Three-index conditions on a few orbitals: thionyl fluoride (SOF₂), (6e, 6o)

The model geometry is Cs, with these bond lengths in Å: each S–F 1.62; S–O 1.44. Angles: F1–S–F2 93°, F1–S–O 107°. H is the Coulomb Hamiltonian of 6 electrons in the 6 natural orbitals of a ¹A′ CASSCF/cc-pVDZ solution, with 18 inner orbitals (12 a′, 6 a″) kept full. This finite model is defined by its integrals in double precision, and its lower bounds say nothing about the continuum.

Orbitals (Cs labels; main atomic weights; outer means beyond the valence shells):
1 (a′): σ(S–O); O 2p 55%, S 3p 30%
2 (a′): σ(S–F); F 2p 62%, S 3p 17%
3 (a″): σ(S–F); F 2p 78%, S 3p 13%
4 (a′): σ*(S–F, S–O); S 3p 37%, F 2p 23%, S 3s 17%
5 (a″): mixed; S 3p 45%, F 2p 16%, non-valence 28%
6 (a′): partly outer

The determinant Φ with occupations |222000⟩ lies at −671.1930 hartree. E is H's lowest singlet eigenvalue, in millihartree (mEh) from there, and −E will be called the correlation energy. On which orbitals must T1 and T2′ be imposed to mend the DQG lower bound?

Energy bounds are rounded outwards (lower ones down, upper ones up). The gaps and percentages that follow come from the printed numbers.

⟨H⟩ is linear in the one- and two-electron density matrices (the moments), so its minimum under conditions that every state obeys is a lower bound, here certified in interval arithmetic. The minimizing moments are called the optimum. With annihilators a, occupations n = a†a and their total N, ⟨B†B⟩ ≥ 0 for any linear combination B of monomials aa (D), a†a† (Q) or a†a (G). For aaa (T1) or a†aa (T2), the three-electron terms cancel in ⟨B†B + BB†⟩ ≥ 0. T2′ is ⟨B†B + CC†⟩ ≥ 0, where C is of type a†aa and B adds single annihilators to it. The moments are spin-invariant, and obey the sum rules ⟨X(N − 6)⟩ = ⟨XS_z⟩ = 0 for X = 1 or a†a.

Full CI (95 ¹A′ functions) gives a state Ψ with the leading weights |222000⟩ 0.965, |211110⟩ 0.010, |202200⟩ 0.0040, |220200⟩ 0.0036, |220020⟩ 0.0028, |022101⟩ 0.0027 and occupations 1.983, 1.974, 1.973, 0.036, 0.022, 0.012. Ψ proves E ≤ −66.8674 and is numerically exact, so a lower bound's gap to that is its own slack. DQG gives E ≥ −67.548 in 0.05 s, a gap of 0.6806 mEh, or 1.0% of the correlation energy.

Restricted to k orbitals, T1 and T2′ are matrices with one row for each operator, or k(2k² − k + 1) spin-adapted rows. The DQG optimum, with (uncertified) occupations 1.983, 1.973, 1.973, 0.036, 0.022, 0.013, violates them by over 10⁻⁵ on 2 of the 15 pairs, 9 of the 20 triples and 14 of the 15 quadruples of orbitals. An eigenvalue is the least value of a condition's mean square over B with coefficients of norm 1. Each line below adds the conditions on one of the most violated sets to DQG, or on all sets of a size at once, as separate matrices.
orbitals | rows | lowest eigenvalue | E ≥ | DQG gap closed
{4,6} | 14 | −0.00017 | −67.542 | 0.9%
{1,2} | 14 | −0.00016 | −67.545 | 0.4%
{4,5,6} | 48 | −0.00041 | −67.510 | 5.6%
{1,2,3} | 48 | −0.00035 | −67.533 | 2.2%
{1,4,6} | 48 | −0.00027 | −67.500 | 7.1%
{1,2,3,5} | 116 | −0.00071 | −67.426 | 18%
{2,4,5,6} | 116 | −0.00048 | −67.485 | 9.3%
{1,4,5,6} | 116 | −0.00046 | −67.452 | 14%
{3,4,5,6} | 116 | −0.00045 | −67.439 | 16%
all pairs | 210 | – | −67.540 | 1.2%
all triples | 960 | – | −67.451 | 14%
all quadruples | 1740 | – | −67.177 | 55%

Now grow the best of those quadruples, 1 [σ(S–O)], 2, 3 [σ(S–F)] and 5 [mixed], by adding each time the orbital that exposes the lowest eigenvalue. The DQG optimum violates T1 on the set. Take B₁ = a₅↓a₃↑a₁↑ and B₂ = a₅↓a₃↑a₂↑ (braces are anticommutators).
rounded mean of | Ψ | DQG
{B₁†, B₁} = n₁↑n₃↑n₅↓ + (1−n₁↑)(1−n₃↑)(1−n₅↓) = 1 − n₁↑ − n₃↑ − n₅↓ + n₁↑n₃↑ + n₁↑n₅↓ + n₃↑n₅↓ | 0.00461 | 0.00360
{B₂†, B₂} = n₂↑n₃↑n₅↓ + (1−n₂↑)(1−n₃↑)(1−n₅↓) | 0.00036 | 0.00007
{B₁†, B₂} = [n₃↑n₅↓ − (1−n₃↑)(1−n₅↓)]a†₁↑a₂↑ = −(1 − n₃↑ − n₅↓)a†₁↑a₂↑ | 0.00124 | 0.00105
In the last column the cross term's size exceeds the Cauchy–Schwarz limit √(0.00360×0.00007) = 0.00050. For B = B₁ − 3B₂, ⟨B†B + BB†⟩ = 0.00360 + 9×0.00007 − 6×0.00105 = −0.00207, against 0.00041 in Ψ.
The DQG optimum violates T2′ on the set. Take B₁ = a†₃↓a₃↑a₁↑ and B₂ = a†₃↓a₃↑a₂↑.
rounded mean of | Ψ | DQG
{B₁†, B₁} = n₁↑n₃↑(1−n₃↓) + (1−n₁↑)(1−n₃↑)n₃↓ = n₃↓ + n₁↑n₃↑ − n₁↑n₃↓ − n₃↑n₃↓ | 0.00575 | 0.00534
{B₂†, B₂} = n₂↑n₃↑(1−n₃↓) + (1−n₂↑)(1−n₃↑)n₃↓ | 0.00042 | 0.00002
{B₁†, B₂} = [n₃↑(1−n₃↓) − (1−n₃↑)n₃↓]a†₁↑a₂↑ = (n₃↑ − n₃↓)a†₁↑a₂↑ | 0.00150 | 0.00111
In the last column the cross term's size exceeds the Cauchy–Schwarz limit √(0.00534×0.00002) = 0.00033. For B = B₁ − 4B₂, ⟨B†B + BB†⟩ = 0.00534 + 16×0.00002 − 8×0.00111 = −0.00322, against 0.00047 in Ψ. With 116 rows on {1,2,3,5} (0.08 s), E ≥ −67.426: 18% of the DQG gap is closed.

Adding orbital 4 or 6 would expose an eigenvalue of −0.00042 or −0.00048, so 6 [partly outer] is next. The previous optimum violates T1 on the enlarged set. Take B₁ = a₅↓a₃↑a₁↑ and B₂ = a₆↓a₂↑a₁↑.
rounded mean of | Ψ | optimum
{B₁†, B₁} = n₁↑n₃↑n₅↓ + (1−n₁↑)(1−n₃↑)(1−n₅↓) = 1 − n₁↑ − n₃↑ − n₅↓ + n₁↑n₃↑ + n₁↑n₅↓ + n₃↑n₅↓ | 0.00461 | 0.00392
{B₂†, B₂} = n₁↑n₂↑n₆↓ + (1−n₁↑)(1−n₂↑)(1−n₆↓) | 0.00072 | 0.00023
{B₁†, B₂} = [n₁↑ + (1−n₁↑)]a†₃↑a†₅↓a₆↓a₂↑ = a†₃↑a†₅↓a₆↓a₂↑ | −0.00177 | −0.00124
In the last column the cross term's size exceeds the Cauchy–Schwarz limit √(0.00392×0.00023) = 0.00095. For B = B₁ + 3B₂, ⟨B†B + BB†⟩ = 0.00392 + 9×0.00023 − 6×0.00124 = −0.00145, against 0.00047 in Ψ.
The previous optimum violates T2′ on the enlarged set. Take B₁ = a†₃↓a₆↑a₅↑, B₂ = a†₂↓a₂↑a₁↑ and B₃ = a†₃↓a₃↑a₂↑, with {B₁†, B₂} = 0.
rounded mean of | Ψ | optimum
{B₁†, B₁} = (1−n₃↓)n₅↑n₆↑ + n₃↓(1−n₅↑)(1−n₆↑) = n₃↓ − n₃↓n₅↑ − n₃↓n₆↑ + n₅↑n₆↑ | 0.976214 | 0.977063
{B₂†, B₂} = n₁↑n₂↑(1−n₂↓) + (1−n₁↑)(1−n₂↑)n₂↓ | 0.005780 | 0.005444
{B₃†, B₃} = n₂↑n₃↑(1−n₃↓) + (1−n₂↑)(1−n₃↑)n₃↓ | 0.000417 | 0.000338
{B₁†, B₃} = [(1−n₃↓) + n₃↓]a†₅↑a†₆↑a₃↑a₂↑ = a†₅↑a†₆↑a₃↑a₂↑ | −0.000065 | −0.005750
{B₂†, B₃} = −[n₂↑ + (1−n₂↑)]a†₁↑a†₃↓a₃↑a₂↓ = −a†₁↑a†₃↓a₃↑a₂↓ | −0.001497 | −0.001333
For B = B₁ + 28B₂ + 113B₃, the last column gives ⟨B†B + BB†⟩ = 0.977063 + 784×0.005444 + 12769×0.000338 − 226×0.005750 − 6328×0.001333 = −0.173643, against 1.344701 in Ψ. With 230 rows on {1,2,3,5,6} (0.2 s), E ≥ −67.277: 40% of the DQG gap is closed.

Orbital 4 [σ*(S–F, S–O)] comes last. The previous optimum violates T1 on the enlarged set. Take B₁ = a₄↑a₃↑a₂↑, B₂ = a₆↑a₃↑a₂↑ and B₃ = a₆↑a₃↑a₁↑.
rounded mean of | Ψ | optimum
{B₁†, B₁} = n₂↑n₃↑n₄↑ + (1−n₂↑)(1−n₃↑)(1−n₄↑) = 1 − n₂↑ − n₃↑ − n₄↑ + n₂↑n₃↑ + n₂↑n₄↑ + n₃↑n₄↑ | 0.00398 | 0.00436
{B₂†, B₂} = n₂↑n₃↑n₆↑ + (1−n₂↑)(1−n₃↑)(1−n₆↑) | 0.00395 | 0.00367
{B₃†, B₃} = n₁↑n₃↑n₆↑ + (1−n₁↑)(1−n₃↑)(1−n₆↑) | 0.00148 | 0.00136
{B₁†, B₂} = [n₂↑n₃↑ − (1−n₂↑)(1−n₃↑)]a†₄↑a₆↑ = −(1 − n₂↑ − n₃↑)a†₄↑a₆↑ | −0.00347 | −0.00352
{B₁†, B₃} = [n₃↑ + (1−n₃↑)]a†₂↑a†₄↑a₆↑a₁↑ = a†₂↑a†₄↑a₆↑a₁↑ | 0.00227 | 0.00243
{B₂†, B₃} = [n₃↑n₆↑ − (1−n₃↑)(1−n₆↑)]a†₂↑a₁↑ = −(1 − n₃↑ − n₆↑)a†₂↑a₁↑ | −0.00163 | −0.00145
For B = 2B₁ + B₂ − 2B₃, the last column gives ⟨B†B + BB†⟩ = 4×0.00436 + 0.00367 + 4×0.00136 − 4×0.00352 − 8×0.00243 + 4×0.00145 = −0.00117, against 0.00027 in Ψ.
The previous optimum violates T2′ on the enlarged set. Take B₁ = a†₅↓a₆↑a₄↑, B₂ = a†₄↓a₅↑a₄↑ and B₃ = a†₆↓a₅↑a₄↑.
rounded mean of | Ψ | optimum
{B₁†, B₁} = n₄↑(1−n₅↓)n₆↑ + (1−n₄↑)n₅↓(1−n₆↑) = n₅↓ − n₄↑n₅↓ + n₄↑n₆↑ − n₅↓n₆↑ | 0.00461 | 0.00436
{B₂†, B₂} = n₄↑(1−n₄↓)n₅↑ + (1−n₄↑)n₄↓(1−n₅↑) | 0.00277 | 0.00267
{B₃†, B₃} = n₄↑n₅↑(1−n₆↓) + (1−n₄↑)(1−n₅↑)n₆↓ | 0.00283 | 0.00263
{B₁†, B₂} = [n₄↑ + (1−n₄↑)]a†₄↓a†₆↑a₅↓a₅↑ = a†₄↓a†₆↑a₅↓a₅↑ | −0.00165 | −0.00153
{B₁†, B₃} = −[n₄↑ + (1−n₄↑)]a†₆↑a†₆↓a₅↓a₅↑ = −a†₆↑a†₆↓a₅↓a₅↑ | −0.00086 | −0.00126
{B₂†, B₃} = −[n₄↑n₅↑ − (1−n₄↑)(1−n₅↑)]a†₆↓a₄↓ = (1 − n₄↑ − n₅↑)a†₆↓a₄↓ | −0.00202 | −0.00193
For B = B₁ + 2B₂ + 2B₃, the last column gives ⟨B†B + BB†⟩ = 0.00436 + 4×0.00267 + 4×0.00263 − 4×0.00153 − 4×0.00126 − 8×0.00193 = −0.00104, against 0.00081 in Ψ. With 402 rows on {1,2,3,4,5,6} (0.4 s), E ≥ −66.8709: 99.5% of the DQG gap is closed, and 0.0035 mEh (0.0052% of the correlation energy) is left.

Leaving one orbital out loses part of the full gain, from DQG to T1 and T2′ on all orbitals:
orbital | occupation in Ψ | E ≥ | share of the full gain lost
1 [σ(S–O)] | 1.983 | −67.278 | 60%
2 [σ(S–F)] | 1.974 | −67.292 | 62%
3 [σ(S–F)] | 1.973 | −67.189 | 47%
4 [σ*(S–F, S–O)] | 0.036 | −67.277 | 60%
5 [mixed] | 0.022 | −67.142 | 40%
6 [partly outer] | 0.012 | −67.280 | 60%